Rydberg blockade on a 13-site fragment of the body-centred cubic lattice, at detuning Δ = 1.5

Among 13 atoms, the blockaded pairs are 1–2, 1–3, 1–4, 2–5, 2–7, 2–8, 3–6, 3–7, 3–9, 4–7, 4–8, 4–9, 5–10, 5–11, 6–10, 6–12, 7–10, 7–11, 7–12, 8–11, 9–12, 10–13, 11–13, 12–13. No such pair may be doubly excited. In units of half the Rabi frequency, H = −Σ σˣᵢ − Δk on the allowed configurations, where k counts excited atoms and Δ = 1.5. Bound the lowest energy E₀.

Bounds, including those on Hψ/ψ, ⟨k⟩ and the cliques' levels, are rounded outwards (lower ones down, upper ones up). Widths come from the printed bounds.

Keeping the blockade only inside the cliques {1,2}, {3,6}, {4,8}, {5,11}, {7,12}, {9}, {10,13} enlarges the space, which can only lower the energy. Each clique is then a superatom whose drive grows as √size, with lowest level −(1.5 + √(2.25 + 4×2))/2 > −2.351 and −(1.5 + √(2.25 + 4×1))/2 = −2, so E₀ ≥ −6×2.351 − 2 = −16.106.

Off-diagonal elements are ≤ 0, so E₀ ≥ min Hψ/ψ for any ψ > 0 (Barta). The N(k) configurations with k excitations leave at most F(k) atoms free to be excited. Take ψ = 1.24ᵏ. Then Hψ/ψ (last column) is lowest for an excited set that leaves the most free:
k | N | such a set | its free atoms | F | −k/1.24 − 1.5k − 1.24F ≥
0 | 1 | {} | {1…13} | 13 | −16.12
1 | 13 | {1} | {5…13} | 9 | −13.47
2 | 54 | {1,8} | {5,6,7,9,10,12,13} | 7 | −13.3
3 | 91 | {1,5,8} | {6,7,9,12,13} | 5 | −13.12
4 | 68 | {1,5,6,7} | {8,9,13} | 3 | −12.95
5 | 27 | {1,5,6,7,8} | {9,13} | 2 | −14.02
6 | 8 | {1,5…9} | {13} | 1 | −15.08
7 | 1 | {1,5…9,13} | {} | 0 | −16.15
So this ψ gives E₀ ≥ −16.15. From above, ψ = 2.5ᵏ weights the rows by N×6.25ᵏ ≈ 1, 81.3, 2109, 22,217, 103,760, 257,492, 476,837, 372,529. The unrounded weights give ⟨k⟩ ≥ 5.863, so E₀ ≤ −(1.5 + 2/2.5)⟨k⟩ ≤ −13.48.

Now let ψ be any function of k. Barta gives E₀ ≥ −14.1 if every ratio r(k) = ψ(k+1)/ψ(k) has F(k)r(k) ≤ 14.1 − 1.5k − k/r(k−1). Rounding each down:
  r(0) = 14.1/13 → 1.084
  r(1) = (14.1 − 1.5 − 1/1.084)/9 → 1.297
  r(2) = (14.1 − 3 − 2/1.297)/7 → 1.365
  r(3) = (14.1 − 4.5 − 3/1.365)/5 → 1.48
  r(4) = (14.1 − 6 − 4/1.48)/3 → 1.799
  r(5) = (14.1 − 7.5 − 5/1.799)/2 → 1.91
  r(6) = (14.1 − 9 − 6/1.91)/1 → 1.958
and finally 14.1 − 10.5 − 7/1.958 ≈ 0.025 ≥ 0. This is a tridiagonal eigenproblem with squared off-diagonals (k+1)F(k) = 13, 18, 21, 20, 15, 12, 7. Rayleigh's upper bound replaces F(k) by its mean (k+1)N(k+1)/N(k), giving 13, 2²×54/13 ≈ 16.6, 3²×91/54 ≈ 15.2, 4²×68/91 ≈ 12.0, 5²×27/68 ≈ 9.93, 6²×8/27 ≈ 10.7, 7²×1/8 ≈ 6.13.

Or each excited atom brings its own factor:
atoms | neighbours | factor | true occupation ≈
1, 5, 6, 8, 9, 13 | 1: {2,3,4} | 1.41 | 0.80
2, 3, 4, 10, 11, 12 | 2: {1,5,7,8} | 0.93 | <0.0001
7 | 7: {2,3,4,10,11,12} | 1.41 | 0.80
Of the 263 configurations, none is worse than the first of these three:
  {1,5…9,13} excited, none free: −10.5 − 7/1.41 ≥ −15.465
  {2,3,4,10,11,12} excited, none free: −9 − 6/0.93 ≥ −15.452
  none excited, all free: −7×1.41 − 6×0.93 ≥ −15.450
So E₀ ≥ −15.465, against −16.15 with one factor.

Barta's and Rayleigh's bounds, each optimized separately, with parameters counted after symmetry and widths relative to the 3.5015 that driving provably gains below −10.5:
  ψ(k), from the two tridiagonal eigenvalues (7 parameters): [−14.0949, −13.5072], 17%
  a factor per excited atom (3 parameters): [−15.4579, −14.0015], 42%
  × a function of k (9 parameters): [−14.0531, −14.0015], 1.5%
  × a factor per free atom (12 parameters): [−14.0050, −14.0015], 0.10%
  × second-neighbour pair factors (18 parameters): [−14.0035, −14.0015], 0.057%
  eigenvector (all 263 configurations): [−14.0016, −14.0015]

Eigenvectors also give E₀ ≥ −12.6331 at Δ = 1.25 and −15.4272 at 1.75. By concavity in Δ, the ground state's ⟨k⟩ lies between 4(14.0015 − 12.6331) = 5.4736 and 4(15.4272 − 14.0015) = 5.7028.